Spectral gap of a quantum graph with twelve vertices and 15 wires

The wires are AB, BC, GI, GL of length 1; EK, FG of length 2; AD, AH, BE, CF, CI, DE, DJ, FH, HI of length 4. The Hamiltonian is −d²/dx², with ψ continuous and outgoing slopes that add up to zero at each vertex, so λ₁ = 0. Bound the gap λ₂. Does an extra wire raise it or lower it?

Bounds are rounded outwards (lower ones down, upper ones up). Percentages and ratios come from the printed bounds.

Cutting DJ, EK or GL disconnects the graph, so rearrangement compares it only with an interval of the same length 44 (Nicaise): λ₂ ≥ π²/1936 ≥ 0.00509.

From above, take ψ linear on each wire, with A = 1, B = 0, C = −3, D = 9, E = 7, F = −7, G = −7, H = −6, I = −7, J = 12, K = 8, L = −7.

wire | ℓ | ∫ψ′² | ∫ψ | ∫ψ²
AB | 1 | 1 | 1/2 | 1/3
AD | 4 | 16 | 20 | 364/3
AH | 4 | 49/4 | −10 | 124/3
BC | 1 | 9 | −3/2 | 3
BE | 4 | 49/4 | 14 | 196/3
CF | 4 | 4 | −20 | 316/3
CI | 4 | 4 | −20 | 316/3
DE | 4 | 1 | 32 | 772/3
DJ | 4 | 9/4 | 42 | 444
EK | 2 | 1/2 | 15 | 338/3
FG | 2 | 0 | −14 | 98
FH | 4 | 1/4 | −26 | 508/3
GI | 1 | 0 | −7 | 49
GL | 1 | 0 | −7 | 49
HI | 4 | 1/4 | −26 | 508/3
all | 44 | 251/4 | −8 | 5372/3

With its mean removed, λ₂ ≤ (251/4)/(5372/3 − (−8)²/44) = 8283/236176 ≤ 0.03508.

On all such functions, ∫ψ′² − 0.033∫ψ² has the diagonal (1.401, 2.184, 1.401, 0.618, 0.89, 0.89, 2.456, 0.618, 1.401, 0.206, 0.478, 0.989) and the off-diagonals −1.0055 for ℓ = 1, −0.511 for ℓ = 2 and −0.272 for ℓ = 4. Of its pivots 1.40, 1.46, 0.710, 0.514, 0.560, 0.760, 2.11, 0.258, −0.477, 0.230, 0.361, 0.052, one is negative, so these functions' gap exceeds 0.033. The rest of a general ψ vanishes at the vertices, adds its energy without a cross term, and costs at least π²/16. By Cauchy–Schwarz, 1/λ₂ ≤ 1/0.033 + 16/π², so λ₂ ≥ 0.03132. Dividing the wires into equal elements, the same two arguments give:

length | nodes | lower | upper | width/upper | time
1 | 41 | 0.03333 | 0.03345 | 0.36% | 4 ms
1/2 | 85 | 0.033346 | 0.033375 | 0.087% | 6 ms
1/4 | 173 | 0.0333500 | 0.0333571 | 0.021% | 20 ms
1/8 | 349 | 0.0333509 | 0.0333528 | 0.0057% | 0.1 s

On a wire of length ℓ, a solution of energy k² is fixed by its end values, which allows an exact count. The number of levels below k² is Σ⌊kℓ/π⌋ plus the number of negative Gaussian pivots of the vertex matrix with diagonal Σ cot kℓ and off-diagonals −1/sin kℓ.

Here every kℓ is below π, so only the pivots count.

k | pivots, A to L | count
0.18262 | 7.65, 7.98, 3.85, 2.77, 2.98, 4.11, 11.5, 1.28, −3.80, 1.05, 1.84, 0.00024 | 1
0.18263 | 7.65, 7.98, 3.85, 2.77, 2.98, 4.11, 11.5, 1.28, −3.80, 1.05, 1.84, −0.00049 | 2

The count alone gives 0.0333500 ≤ λ₂ ≤ 0.0333538, and its lower bound is 6.6 times the first one. The elements' best lower and upper bounds are sharper, so in all 0.0333509 ≤ λ₂ ≤ 0.0333528.

An extra wire adds both a connection and some length. The same count is repeated for four of the 66 pairs of vertices, starting where the trial ψ differs most.

added | ℓ | trial ψ at its vertices | new λ₂ ≥ | new λ₂ ≤ | change of midpoint
FJ | 1 | −7, 12 | 0.059605 | 0.059606 | +79%
FJ | 3 | −7, 12 | 0.054376 | 0.054377 | +63%
FJ | 8 | −7, 12 | 0.045182 | 0.045183 | +35%
EL | 1 | 7, −7 | 0.054007 | 0.054008 | +62%
EL | 3 | 7, −7 | 0.048750 | 0.048751 | +46%
EL | 8 | 7, −7 | 0.041212 | 0.041213 | +24%
BF | 1 | 0, −7 | 0.040598 | 0.040599 | +22%
BF | 3 | 0, −7 | 0.037254 | 0.037255 | +12%
BF | 8 | 0, −7 | 0.033627 | 0.033628 | +0.83%
DK | 1 | 9, 8 | 0.032172 | 0.032173 | −3.5%
DK | 3 | 9, 8 | 0.029892 | 0.029893 | −10%
DK | 8 | 9, 8 | 0.025032 | 0.025033 | −25%

Among these, the largest rise is 79%, for FJ of length 1, and the largest fall is 25%, for DK of length 8.